A wire network of eight cells at flux 1/12 per square

· 1 · · ·
2 3 4 4 5
2 3 6 7 8

Equal digits mark the unit squares of one cell, and thin wires follow the cells' outlines. With f = 1/12 flux quanta per square, bound the lowest eigenvalue λ of (−i d/ds − a)², where a is the vector potential along a wire and junctions are Kirchhoff. In a superconductor, λ sets the Little–Parks shift of Tc.

Bounds are rounded outwards (lower ones down, upper ones up). Percentages come from the printed bounds.

From the picture's lower left corner, the junctions are at A(1, 2), B(2, 2), C(4, 2), D(2, 1), E(3, 1), F(4, 1), G(5, 1), H(1, 0), I(2, 0), J(3, 0), K(4, 0). A ring of length P whose flux is δ from an integer costs at least (2πδ/P)². Share out each wire's kinetic energy among rings:

cells enclosed | wires | P | flux | level | share | share×level ≥
1 | AB AB′ | 4 | 1/12 | π²/576 | 1/2 | 0.0085
2 | AH AH′ | 6 | 1/6 | π²/324 | 3/10 | 0.0091
4, 5 | BC BD CG DE EF FG | 8 | 1/4 | π²/256 | 1/10 | 0.0038
5, 8 | CF CG FK GK | 6 | 1/6 | π²/324 | 1/5 | 0.0060
7, 8 | EF EJ FG GK JK | 6 | 1/6 | π²/324 | 1/10 | 0.0030
1, 2, 3 | AB′ AH′ BD DI HI | 10 | 5/12 | π²/144 | 1/5 | 0.0137
4, 5, 7 | BC BD CG DE EJ FG FK JK | 10 | 1/3 | π²/225 | 1/10 | 0.0043
5, 7, 8 | CF CG EF EJ GK JK | 8 | 1/4 | π²/256 | 1/5 | 0.0077
6, 7, 8 | DE DI EF FG GK IJ JK | 8 | 1/4 | π²/256 | 1/10 | 0.0038
1, 2, 3, 6 | AB′ AH′ BD DE EJ HI IJ | 12 | 1/2 | π²/144 | 1/5 | 0.0137
1, 3, 4, 6 | AB′ AH BC CF EF EJ HI IJ | 12 | 1/2 | π²/144 | 1/10 | 0.0068
2, 3, 6, 7 | AB AH′ BD DE EF FK HI IJ JK | 12 | 1/2 | π²/144 | 1/10 | 0.0068
3, 4, 5, 6 | AB AH BC CG EF EJ FG HI IJ | 12 | 1/2 | π²/144 | 1/10 | 0.0068
3, 4, 5, 8 | AB AH BC CG DE DI EF FK GK HI | 14 | 1/2 | π²/196 | 1/5 | 0.0100
3, 4, 6, 7 | AB AH BC CF FK HI IJ JK | 10 | 1/2 | π²/100 | 1/10 | 0.0098
4, 5, 6, 7 | BC BD CG DI FG FK IJ JK | 10 | 5/12 | π²/144 | 1/10 | 0.0068
4, 6, 7, 8 | BC BD CF DI FG GK IJ JK | 10 | 5/12 | π²/144 | 1/5 | 0.0137

No wire's shares may exceed 1 in all, and each wire collects share×level from every ring through it. The phase θ is for later.

wire | cells beside it | ℓ | θ = 2πf∫x dy | share used | cost per probability
AB | 1, 3 | 1 | 0 | 1 | 0.0085 + 0.0068 + 0.0068 + 0.0100 + 0.0098 = 0.0419
AB′ | 1 | 3 | −π/6 | 1 | 0.0085 + 0.0137 + 0.0137 + 0.0068 = 0.0427
AH | 2, 3 | 2 | −π/3 | 4/5 | 0.0091 + 0.0068 + 0.0068 + 0.0100 + 0.0098 = 0.0425
AH′ | 2 | 4 | 0 | 4/5 | 0.0091 + 0.0137 + 0.0137 + 0.0068 = 0.0433
BC | 4 | 2 | 0 | 1 | 0.0038 + 0.0043 + 0.0068 + 0.0068 + 0.0100 + 0.0098 + 0.0068 + 0.0137 = 0.0620
BD | 3, 4 | 1 | −π/3 | 1 | 0.0038 + 0.0137 + 0.0043 + 0.0137 + 0.0068 + 0.0068 + 0.0137 = 0.0628
CF | 4, 5 | 1 | −2π/3 | 4/5 | 0.0060 + 0.0077 + 0.0068 + 0.0098 + 0.0137 = 0.0440
CG | 5 | 2 | −5π/6 | 1 | 0.0038 + 0.0060 + 0.0043 + 0.0077 + 0.0068 + 0.0100 + 0.0068 = 0.0454
DE | 4, 6 | 1 | 0 | 4/5 | 0.0038 + 0.0043 + 0.0038 + 0.0137 + 0.0068 + 0.0100 = 0.0424
DI | 3, 6 | 1 | −π/3 | 4/5 | 0.0137 + 0.0038 + 0.0100 + 0.0068 + 0.0137 = 0.0480
EF | 4, 7 | 1 | 0 | 1 | 0.0038 + 0.0030 + 0.0077 + 0.0038 + 0.0068 + 0.0068 + 0.0068 + 0.0100 = 0.0487
EJ | 6, 7 | 1 | −π/2 | 4/5 | 0.0030 + 0.0043 + 0.0077 + 0.0137 + 0.0068 + 0.0068 = 0.0423
FG | 5, 8 | 1 | 0 | 4/5 | 0.0038 + 0.0030 + 0.0043 + 0.0038 + 0.0068 + 0.0068 + 0.0137 = 0.0422
FK | 7, 8 | 1 | −2π/3 | 4/5 | 0.0060 + 0.0043 + 0.0068 + 0.0100 + 0.0098 + 0.0068 = 0.0437
GK | 8 | 2 | −5π/6 | 1 | 0.0060 + 0.0030 + 0.0077 + 0.0038 + 0.0100 + 0.0137 = 0.0442
HI | 3 | 1 | 0 | 1 | 0.0137 + 0.0137 + 0.0068 + 0.0068 + 0.0068 + 0.0100 + 0.0098 = 0.0676
IJ | 6 | 1 | 0 | 1 | 0.0038 + 0.0137 + 0.0068 + 0.0068 + 0.0068 + 0.0098 + 0.0068 + 0.0137 = 0.0682
JK | 7 | 1 | 0 | 1 | 0.0030 + 0.0043 + 0.0077 + 0.0038 + 0.0068 + 0.0098 + 0.0068 + 0.0137 = 0.0559

The cheapest wire bounds the whole, so λ ≥ 0.0419, set by AB. From above, London's trial state has constant modulus. If its phase winds (0, 0, 0, 0, 0, 0, 0, 0) times around the cells, its loop currents 2πj obey Kirchhoff's equations, with lengths as resistances and winding − flux as the source:

4j₁ − j₃ = −1/12
6j₂ − 2j₃ = −1/6
−j₁ − 2j₂ + 6j₃ − j₄ − j₆ = −1/6
−j₃ + 6j₄ − j₅ − j₆ − j₇ = −1/6
−j₄ + 4j₅ − j₈ = −1/12
−j₃ − j₄ + 4j₆ − j₇ = −1/12
−j₄ − j₆ + 4j₇ − j₈ = −1/12
−j₅ − j₇ + 4j₈ = −1/12

Thus j ≈ (−0.0402, −0.0536, −0.0774, −0.0741, −0.0523, −0.0766, −0.0714, −0.0518), and Σj×(right side) ≈ 0.05854. Times 4π², over the total length 27, this gives λ ≤ 0.08560. The windings (0, 0, 0, 1, 0, 0, 0, 0) give the next-lowest value, 0.1862.

Solving on each wire gives an exact count. The levels below k² number Σ⌊kℓ/π⌋ plus the negative pivots of the Hermitian matrix with diagonal Σ cot kℓ and off-diagonals −Σexp(iθ)/sin kℓ.

Here every kℓ is below π, so only the pivots count.

k | pivots, A to K | count
0.2874 | 6.23, 5.60, 5.87, 7.70, 8.53, 9.75, 3.74, 3.16, 3.98, 4.06, 0.0038 | 0
0.2875 | 6.23, 5.60, 5.86, 7.69, 8.53, 9.74, 3.73, 3.15, 3.97, 4.06, −0.0011 | 1

The count gives 0.082598 ≤ λ ≤ 0.082657. The rings reach 51% of that upper bound, and London's exceeds it by 3.6%.

The three methods at this and other fields:

flux f | rings' bound, best shares | λ | London's bound | windings
1/16 | 0.0259 | 0.0472 to 0.0473 | 0.0482 | (0, 0, 0, 0, 0, 0, 0, 0)
1/12 | 0.0440 | 0.082598 to 0.082657 | 0.0856 | (0, 0, 0, 0, 0, 0, 0, 0)
1/8 | 0.0633 | 0.134 to 0.135 | 0.182 | (0, 0, 1, 0, 0, 0, 0, 0)
3/16 | 0.0917 | 0.202 to 0.203 | 0.250 | (0, 1, 0, 1, 0, 0, 0, 0)
1/4 | 0.123 | 0.228 to 0.229 | 0.264 | (0, 0, 1, 1, 0, 0, 0, 0)
3/8 | 0.0864 | 0.197 to 0.198 | 0.329 | (0, 1, 1, 1, 0, 0, 0, 1)
1/2 | 0.0555 | 0.152 to 0.153 | 0.364 | (0, 1, 1, 1, 0, 1, 0, 1)